Torsional levels of oxetan-3-ol

Let φ be the H–C–O–H dihedral angle of oxetan-3-ol (SMILES OC1COC1). In cm⁻¹, on 2π-periodic functions,

H = −F d²/dφ² + V, F = 21.4, V = 371 − 76 cos φ − 237 cos 2φ + 205 cos 3φ − 5 cos 4φ.

V was fitted to MP2/def2-TZVP energies along a relaxed scan (rms error 1 cm⁻¹), and F to the inverse reduced moment of inertia; the rounded numbers define H. Let E₀ < E₁ < … be the levels whose states are even in φ. Bound the ground level E₀ and the spacings above it, and find what they prove about the shape of oxetan-3-ol. All claims are about this model, not about experiment.

Bounds, including derived ones, the tabulated min U and any figure marked "at least", are rounded outwards (lower ones down, upper ones up). Percentages come from the printed numbers.

Between 0° and 180°, V peaks at 0° (258.0) and 112° (757.1). The well at 41° has V = 173.78 and V″ = 1095.7, so its harmonic quantum is √(2·21.4·1095.7) = 216.55 and its harmonic ground level 282.06. The well at 180° has V = 0.00 and V″ = 2797.0, so its harmonic quantum is √(2·21.4·2797.0) = 345.99 and its harmonic ground level 173.00.

For any S(φ), Barta's inequality with exp S gives E₀ ≥ min U, where U = V − 21.4(S″ + S′²). A cosine series S makes U a polynomial in cos φ, whose minimum is checked by Sturm's theorem.

S = −2.7 cos φ gives U ≈ 293 − 134 cos φ − 159 cos 2φ + 205 cos 3φ − 5 cos 4φ, with the minima 58 at 46° and 58 at 180°.

S = −2.43 cos φ + 1.01 cos 2φ gives a U with the minima 138.4 at 46° and 138.5 at 180°.

S = −2.38 cos φ + cos 2φ − 0.115 cos 3φ gives a U with the minima 156.81 at 45° and 156.59 at 166°.

cosines in S | best min U found | distance to the upper bound 162.026242, relative to the zero-point energy 162 | time
1 | 57.7 | 64% | 70 ms
2 | 138.4 | 15% | 90 ms
3 | 156.5 | 3.4% | 100 ms
4 | 161.60 | 0.26% | 200 ms
6 | 162.0220 | 0.0026% | 500 ms
8 | 162.02548 | 0.00047% | 600 ms

Excited levels need another argument. Keep cos mφ for m ≤ M. Within the omitted waves H ≥ 21.4m², and only the first 4 of them couple back, so a finite matrix bounds every level from below. That floor passes E₁ only from m ≈ √(239.7/21.4) = 3.3. The upper ends are Ritz values, and the results after this table use M = 16. Rows that would repeat the one above are left out.

M | E₀ | E₁ | time
4 | [150, 176] | [237.8, 241.4] | 7 ms
6 | [161.5, 163.2] | [239.690, 239.714] | 6 ms
8 | [162.014, 162.076] | [239.6960, 239.6972] | 8 ms
10 | [162.0260, 162.0275] | [239.696259, 239.696272] | 8 ms
12 | [162.026239, 162.026261] | [239.696260, 239.696261] | 10 ms
14 | [162.026241, 162.026242] | [239.696260, 239.696261] | 10 ms

In this table Barta's bound with 4 cosines is passed at M = 8. The lowest harmonic level, 173.00, is too high by at least 10.

With E₁ in [239.696260, 239.696261], the spacing E₁ − E₀ is 77.670 to 77.671. The same truncation works in the other sector, where the bounds are subtracted before rounding. Among sin mφ, the lowest level is 133.55 to 133.56 above E₀. E₀ is about 96.0 below the lowest peak, at 0°.

Which levels belong to the well at 41°? A Ritz vector's residual, over the certified distance to the neighbouring levels, bounds the error in any probability (Davis–Kahan), here by 4×10⁻⁵. The weights from 0° to 112°, with its symmetric images, are:

level | energy | weight
E₀ | [162.026241, 162.026242] | ≤ 0.001
E₁ | [239.696260, 239.696261] | ≥ 0.999

So E₁ is the first of these levels to lie mostly in that range, and it is below the well's rim, 757.1. That conformer of oxetan-3-ol is 77.670 to 77.671 cm⁻¹ above the ground level. Against the well at 180°, the minima alone would say 173.78, and the harmonic levels 109.06.

Gaps and ratios use the printed bounds unless stated. Intermediate decimals and uncertified values are each rounded from full precision, but the harmonic levels and the differences between wells use the printed ones.